The equation of state of the spinless t–V model on a chain with four-rings, hexagons and four sites per cell

Spinless fermions move on an infinite one-dimensional lattice with sites A, B, C and D in each cell. Each cell's bonds, with the far end's cell offset in brackets, are of three types:
  α: A–C, A–D
  β: B–C, D–B(1)
  γ: A–D(1), C–A(1)
Coordination numbers are 4 for A, 2 for B, and 3 for C and D.

  H = Σ_bonds [−t T_ij + V n_i n_j],

with T_ij = c†_i c_j + h.c. and n_i = c†_i c_i. Here t = 1 and V = 6. Let e(n) be the ground-state energy per site at n fermions per site. What do bounds on it prove about the chemical potential, the charge gap at n = 3/4 and phase separation?

Bounds are rounded outwards (lower ones down, upper ones up), and the lines' intercepts down. Percentages come from the printed numbers.

Lower bounds come from Anderson's argument. In a symmetry-averaged state equivalent terms have equal means, so one cell of H − μ Σ n_i has the same mean as any cluster operator h with the same total coefficient for each type of term. That mean is at least the lowest level of h over all particle numbers. The equivalent sites are C ~ D. The coefficients are optimized on the sites A0 C0 D0 A1 B1 D1, and then on A0 C0 D0 A1 B1 C1 D1 A2 B2 C2 D2 A3 D3, in 5 s a point. Sites are named by position, so B1 is site B of cell 1. Upper bounds are from matrix-product states of bond dimension up to 56. The gap between the two is given relative to the energy that the upper bound gains over uncorrelated sites, filled at random.

At n = 3/4, with sites numbered from 1 as listed, the coefficients on six sites, at μ = 23.377, round to
  h = −1.081 T_12 − 0.919 T_46 − 2 T_35 − 0.867 T_16 − 1.133 T_24 + 6.935 n_1 n_2 + 0.004 n_1 n_3 + 5.061 n_4 n_6 + 12 n_3 n_5 + 5.718 n_1 n_6 + 6.282 n_2 n_4 − 12.328 n_1 − 11.049 n_4 − 23.377 n_5 − 19.079 n_2 − 12.354 n_3 − 15.321 n_6.
With 0, 1, 2, … fermions the lowest levels are about 0.00, −23.73, −43.14, −58.466, −58.469, −58.469, −57.51. The proved minimum gives e ≥ [−58.4686 + 23.377 × 3]/4 = 2.9156.

The table's other lower bounds, including all those on 13 sites, come from separate certificates that are not shown. Unless stated otherwise, what follows uses the better lower bound in each row. Each certificate holds at every density, as a line of slope μ below e(n).
n | lower bound, 6 sites | lower bound, 13 sites | upper bound | uncorrelated sites | gap | the better bound's line
1/8 | −0.3953 | −0.3411 | −0.3247 | 0.1406 | 3.5% | −0.1268 − 1.715n
1/4 | −0.6409 | −0.4741 | −0.4326 | 0.5625 | 4.2% | −0.2864 − 0.751n
3/8 | −0.7444 | −0.4188 | −0.2844 | 1.2656 | 8.7% | −1.0935 + 1.799n
1/2 | −0.4522 | −0.1362 | −0.1344 | 2.2500 | 0.075% | −4.2632 + 8.254n
7/12 | 0.6436 | 0.8712 | 0.8797 | 3.0625 | 0.39% | −6.2554 + 12.217n
5/8 | 1.1948 | 1.3811 | 1.3892 | 3.5156 | 0.38% | −6.2777 + 12.254n
3/4 | 2.9156 | 2.9185 | 2.9188 | 5.0625 | 0.014% | −13.4383 + 21.809n
5/6 | 4.8661 | 4.8798 | 4.8842 | 6.2500 | 0.32% | −15.0302 + 23.892n
7/8 | 5.8569 | 5.8828 | 5.8892 | 6.8906 | 0.64% | −15.5696 + 24.517n
Exactly, e(0) = 0 and e(1) = 9.

Since e is convex, its slopes on either side of n lie between those of any chords to a lower and a higher density. The best chords give:
  n = 1/8: μ ≥ (−0.3411 − 0)/0.125 ≥ −2.73 and μ ≤ (−0.4326 + 0.3411)/0.125 ≤ −0.73
  n = 1/4: μ ≥ (−0.4741 + 0.3247)/0.125 ≥ −1.20 and μ ≤ (−0.1344 + 0.4741)/0.25 ≤ 1.36
  n = 3/8: μ ≥ (−0.4188 + 0.4326)/0.125 ≥ 0.11 and μ ≤ (−0.1344 + 0.4188)/0.125 ≤ 2.28
  n = 1/2: μ ≥ (−0.1362 + 0.4326)/0.25 ≥ 1.18 and μ ≤ (0.8797 + 0.1362)/(1/12) ≤ 12.20
  n = 7/12: μ ≥ (0.8712 + 0.1344)/(1/12) ≥ 12.06 and μ ≤ (2.9188 − 0.8712)/(1/6) ≤ 12.29
  n = 5/8: μ ≥ (1.3811 + 0.1344)/0.125 ≥ 12.12 and μ ≤ (2.9188 − 1.3811)/0.125 ≤ 12.31
  n = 3/4: μ ≥ (2.9185 − 1.3892)/0.125 ≥ 12.23 and μ ≤ (4.8842 − 2.9185)/(1/12) ≤ 23.59
  n = 5/6: μ ≥ (4.8798 − 2.9188)/(1/12) ≥ 23.53 and μ ≤ (5.8892 − 4.8798)/(1/24) ≤ 24.23
  n = 7/8: μ ≥ (5.8828 − 4.8842)/(1/24) ≥ 23.96 and μ ≤ (9 − 5.8828)/0.125 ≤ 24.94
The charge gap at n = 3/4, the jump of the slope, is at most 23.59 − 12.23 = 11.36. Chords cannot show that it is positive.

If two densities coexist, e is linear between them. That rules out these pairs, and any that enclose them:
  0 and 1/4: mixed with weights 1/2 and 1/2, they have energy at least −0.2371, but e(1/8) ≤ −0.3247;
  1/8 and 3/8: mixed with weights 1/2 and 1/2, they have energy at least −0.3800, but e(1/4) ≤ −0.4326;
  3/8 and 7/12: mixed with weights 2/5 and 3/5, they have energy at least 0.3552, but e(1/2) ≤ −0.1344;
  1/2 and 3/4: mixed with weights 2/3 and 1/3, they have energy at least 0.8820, but e(7/12) ≤ 0.8797;
  5/8 and 5/6: mixed with weights 2/5 and 3/5, they have energy at least 3.4803, but e(3/4) ≤ 2.9188;
  3/4 and 7/8: mixed with weights 1/3 and 2/3, they have energy at least 4.8947, but e(5/6) ≤ 4.8842;
  5/6 and 1: mixed with weights 3/4 and 1/4, they have energy at least 5.9098, but e(7/8) ≤ 5.8892.

At a given μ the density minimizes e − μn. A line a + sn and a trial value Φ of e − μn then require a + (s − μ)n ≤ Φ.
  At μ = 3.5 the state with n = 1/2 reaches −1.8844, so n ≥ (−1.8844 + 1.0935)/(1.799 − 3.5) ≥ 0.46 and n ≤ (−1.8844 + 4.2632)/(8.254 − 3.5) ≤ 0.51.
  At μ = 9 the state with n = 1/2 reaches −4.6344, so n ≥ (−4.6344 + 4.2632)/(8.254 − 9) ≥ 0.49 and n ≤ (−4.6344 + 6.2554)/(12.217 − 9) ≤ 0.51.
  At μ = 14 the state with n = 3/4 reaches −7.5812, so n ≥ (−7.5812 + 6.2777)/(12.254 − 14) ≥ 0.74 and n ≤ (−7.5812 + 13.4383)/(21.809 − 14) ≤ 0.76.
  At μ = 19.5 the state with n = 3/4 reaches −11.7062, so n ≥ (−11.7062 + 6.2777)/(12.254 − 19.5) ≥ 0.74 and n ≤ (−11.7062 + 13.4383)/(21.809 − 19.5) ≤ 0.76.